Concavity between exact solutions for a sextic potential in four dimensions

(a) A particle in four dimensions has H = −∇² + V with V = r⁶/4 + r⁴/2 − 33r²/4 (ħ²/2m = 1). E₀ is its lowest energy with angular momentum ℓ = 2. Enclose E₀ using nearby potentials whose lowest states are known in closed form.
(b) As in (a), with V = 9r⁶ + 3r⁴ − 203r²/4.

Bounds, including those on roots, are rounded outwards (lower ones down, upper ones up). Gaps and percentages come from the rounded numbers as printed.

(a) Writing ψ = r²Yf(r), with Y a spherical harmonic, makes f a radial function in 8 dimensions, with ∇²f = f″ + 7f′/r and weight r⁷.

Let λ be the coefficient of r² in V, here −33/4. The lowest level E(λ) is a minimum of linear functions, so it is concave. With φ = e^(−r⁴/8 − r²/4),
  Hφ = [(λ + 19/4)r² + 4]φ
  H(r²φ) = [(λ + 27/4)r⁴ + 6r² − 16]φ
  H(r⁴φ) = [(λ + 35/4)r⁶ + 8r⁴ − 40r²]φ
  H(r⁶φ) = [(λ + 43/4)r⁸ + 10r⁶ − 72r⁴]φ
At λ = −2N − 19/4, H keeps polynomials of degree N in r², times φ. The N + 1 eigenfunctions so found have at most N nodes, so they are the lowest.

N = 0, λ = −19/4: E = 4.

N = 1, λ = −27/4: the matrix [[4, −16], [−2, 6]] has the characteristic polynomial E² − 10E − 8, with lowest root 5 − √33, between −0.7446 and −0.7445.

N = 2, λ = −35/4: the matrix [[4, −16, 0], [−4, 6, −40], [0, −2, 8]] has the characteristic polynomial E³ − 18E² − 40E + 640, with lowest root between −6.056 and −6.0559.

N = 3, λ = −43/4: the matrix [[4, −16, 0, 0], [−6, 6, −40, 0], [0, −4, 8, −72], [0, 0, −2, 10]] has the characteristic polynomial E⁴ − 28E³ − 116E² + 4176E − 1792, with lowest root between −11.9573 and −11.9572.

The chord from N = 1 to 2 lies under the curve, so E₀ ≥ (1/4)(−0.7446) + (3/4)(−6.056) ≥ −4.7282. The chord from N = 3 to 2, continued, lies over it: E₀ ≤ (5/4)(−6.0559) − (1/4)(−11.9573) ≤ −4.5805. The chord from N = 0 to 1, continued, lies over it: E₀ ≤ (7/4)(−0.7445) − (3/4)(4) ≤ −4.3028.

A rough trial state does no better. Take f = φ = r⁴ e^(−3r²/2), so that f′/φ = 4/r − 3r. Averaging over the normalized φ², ⟨rⁿ⁺²⟩/⟨rⁿ⟩ = (n + 16)/6, so ⟨1/r²⟩ = 3/7, ⟨r²⟩ = 8/3, ⟨r⁴⟩ = 8 and ⟨r⁶⟩ = 80/3. Then
  kinetic = ⟨9r² − 24 + 16/r²⟩ = 24 − 24 + 48/7 = 48/7
  potential = ⟨r⁶/4 + r⁴/2 − 33r²/4⟩ = 20/3 + 4 − 22 = −34/3
and E₀ ≤ 48/7 − 34/3 = −94/21 < −4.4761.

So −4.7282 ≤ E₀ ≤ −4.5805, a gap of 1.6% of the height above the bottom of the well (9.04). Numerically (uncertified) E₀ ≈ −4.67332. On the same scale the lower bound misses it by 0.61%, and the upper bounds −4.5805, −4.3028 and −4.4761 by 1.0%, 4.1% and 2.2%.

(b) Let λ be the coefficient of r² in V, here −203/4. With φ = e^(−3r⁴/4 − r²/4),
  Hφ = [(λ + 119/4)r² + 4]φ
  H(r²φ) = [(λ + 167/4)r⁴ + 6r² − 16]φ
  H(r⁴φ) = [(λ + 215/4)r⁶ + 8r⁴ − 40r²]φ
  H(r⁶φ) = [(λ + 263/4)r⁸ + 10r⁶ − 72r⁴]φ
At λ = −12N − 119/4, H keeps polynomials of degree N in r², times φ.

N = 0, λ = −119/4: E = 4.

N = 1, λ = −167/4: the matrix [[4, −16], [−12, 6]] has the characteristic polynomial E² − 10E − 168, with lowest root 5 − √193, between −8.8925 and −8.8924.

N = 2, λ = −215/4: the matrix [[4, −16, 0], [−24, 6, −40], [0, −12, 8]] has the characteristic polynomial E³ − 18E² − 760E + 4800, with lowest root between −23.3507 and −23.3506.

N = 3, λ = −263/4: the matrix [[4, −16, 0, 0], [−36, 6, −40, 0], [0, −24, 8, −72], [0, 0, −12, 10]] has the characteristic polynomial E⁴ − 28E³ − 2116E² + 31216E + 394368, with lowest root between −39.3885 and −39.3884.

The chord from N = 1 to 2 lies under the curve, so E₀ ≥ (1/4)(−8.8925) + (3/4)(−23.3507) ≥ −19.7362. The chord from N = 3 to 2, continued, lies over it: E₀ ≤ (5/4)(−23.3506) − (1/4)(−39.3885) ≤ −19.3411. The chord from N = 0 to 1, continued, lies over it: E₀ ≤ (7/4)(−8.8924) − (3/4)(4) ≤ −18.5617.

A rough trial state does no better. Take f = φ = r⁶ e^(−4r²), so that f′/φ = 6/r − 8r. Averaging over the normalized φ², ⟨rⁿ⁺²⟩/⟨rⁿ⟩ = (n + 20)/16, so ⟨1/r²⟩ = 8/9, ⟨r²⟩ = 5/4, ⟨r⁴⟩ = 55/32 and ⟨r⁶⟩ = 165/64. Then
  kinetic = ⟨64r² − 96 + 36/r²⟩ = 80 − 96 + 32 = 16
  potential = ⟨9r⁶ + 3r⁴ − 203r²/4⟩ = 1485/64 + 165/32 − 1015/16 = −2245/64
and E₀ ≤ 16 − 2245/64 = −1221/64 < −19.0781.

So −19.7362 ≤ E₀ ≤ −19.3411, a gap of 1.8% of the height above the bottom of the well (21.6). Numerically (uncertified) E₀ ≈ −19.58754. On the same scale the lower bound misses it by 0.69%, and the upper bounds −19.3411, −18.5617 and −19.0781 by 1.1%, 4.7% and 2.4%.